Quantum bond vibrations in a C₁₅H₁₃ skeleton with two six-membered rings

In a Su–Schrieffer–Heeger model without Coulomb terms, 15 π electrons in all, each of spin ½, move on 15 carbon atoms, bonded along 1–2–3–4–5–6–7–8–9–10–5, 8–14–13–12–11–9, 13–15. The one-electron matrix h has −t on each of the 16 bonds, and each t is the coordinate of its own untruncated oscillator, with the potential (t − 1)²/κ and the quantum ω. In units of an unstrained bond's hopping, κ = 0.5 and ω = 0.1. Enclose the ground energy E, counted from the free oscillators' zero-point energy.

Bounds are rounded outwards (lower ones down, upper ones up), and both terms of a bond's energy are rounded so as to lower it. The tables' gaps come from the printed numbers.

At t = 1, det(x + h) = x(x¹⁴ − 16x¹² + 99x¹⁰ − 304x⁸ + 492x⁶ − 407x⁴ + 151x² − 19). The occupied Hückel levels are −2.369, −1.941, −1.598, −1.328, −1.242, −0.714, −0.504, 0, the last singly, which before rounding give −19.390. A Lewis structure that doubles 2–3, 4–5, 6–7, 8–14, 9–10, 11–12, 13–15, at t = 1.5, gives E ≤ −7·2.5 = −17.5.

At any geometry the electrons' energy is at least −tr|X|, with X = h − μ, and tr|X| ≤ tr(A + XA⁻¹X)/2 for every matrix A > 0. That is quadratic in the t's, so H lies above a set of softened harmonic oscillators. For μ = 0 and a diagonal A, each atom adds −A/2. A bond gains −ct², with c the mean of 1/A on its two atoms, and its ground energy is −c/(1 − κc) + (ω/2)(√(1 − κc) − 1).
A = 2, as in McClelland's bound, gives E ≥ −15·1 − 16(0.6667 + 0.0067) = −25.7744. Better, take A = 1.4 on the two atoms with one bond, 1.9 on the nine atoms with two bonds and 2.3 on the four atoms with three bonds:
one bond of type 1–2: c = 165/266, 1 − κc = 367/532, energy −0.8992 − 0.0085
one bond of type 1–3: c = 185/322, 1 − κc = 459/644, energy −0.8062 − 0.0078
four bonds of type 2–2: c = 10/19, 1 − κc = 14/19, energy −0.7143 − 0.0071
nine bonds of type 2–3: c = 210/437, 1 − κc = 332/437, energy −0.6326 − 0.0065
one bond of type 3–3: c = 10/23, 1 − κc = 18/23, energy −0.5556 − 0.0058
So E ≥ −(2·1.4 + 9·1.9 + 4·2.3)/2 − 1·0.9077 − 1·0.814 − 4·0.7214 − 9·0.6391 − 1·0.5614 = −25.4706.

From above, relaxing the bonds to t = 1 + κp, with p the bond order, moves the levels to −3.04, −2.51, −2.10, −1.76, −1.59, −1.02, −0.77, 0, at an elastic cost of 3.109. From the unrounded levels, that determinant gives E ≤ −22.474, and mixing in states with one phonon and one electron–hole pair gives E ≤ −22.515 (20 ms). The tables give upper minus lower bound relative to the upper bound's gain over Hückel, here 3.125. The choice A = |X|, with μ at the Fermi level, makes the inequality exact at one geometry, but here μ lies on the half-filled level, so |X| is singular. The first two rows are worked above, and the last bound is a separate certificate with a full matrix A.
A | E ≥ | gap
a number | −25.7744 | 104%
by number of bonds | −25.4706 | 95%
optimized (20 ms) | −22.793 | 8.9%

The optimized A leaves frequencies of 0.23, 0.61, 0.68, 0.70, 0.72, 0.73, 0.75, 0.80, 0.82, 0.82, 0.83, 0.85, 0.86, 0.87, 0.87, 0.88 times ω. Against the determinant it loses 0.319, 38% of that in the potential's minimum and 62% in zero-point energy, while the phonon admixture gains 0.041. Uncertified:
bonds | relaxed t | mean t in the lower bound
1–2 | 1.45 | 1.45
2–3, 4–5 | 1.21 | 1.21
3–4 | 1.41 | 1.41
5–6, 13–14 | 1.26 | 1.26
5–10 | 1.32 | 1.32
6–7 | 1.38 | 1.38
7–8 | 1.25 | 1.25
8–9, 9–11 | 1.24 | 1.24
8–14 | 1.31 | 1.31
9–10 | 1.31 | 1.30
11–12 | 1.40 | 1.40
12–13 | 1.22 | 1.22
13–15 | 1.35 | 1.35

one change | range of relaxed t | E ≥, optimized A | E ≤ | gap
ω = 0.03 | as above | −22.649 | −22.487 | 5.2%
ω = 0.3 | as above | −23.162 | −22.585 | 18%
ω = 0.5 | as above | −23.495 | −22.644 | 26%
ω = 1 | as above | −24.258 | −22.760 | 44%
κ = 0.1 | 1.05 to 1.09 | −20.103 | −20.013 | 14%
κ = 0.2 | 1.09 to 1.18 | −20.780 | −20.636 | 12%
κ = 0.3 | 1.13 to 1.27 | −21.452 | −21.261 | 10%
κ = 1.2 | 1.41 to 2.12 | −27.515 | −26.943 | 7.6%
κ = 1.5 | 1.47 to 2.42 | −29.557 | −28.861 | 7.3%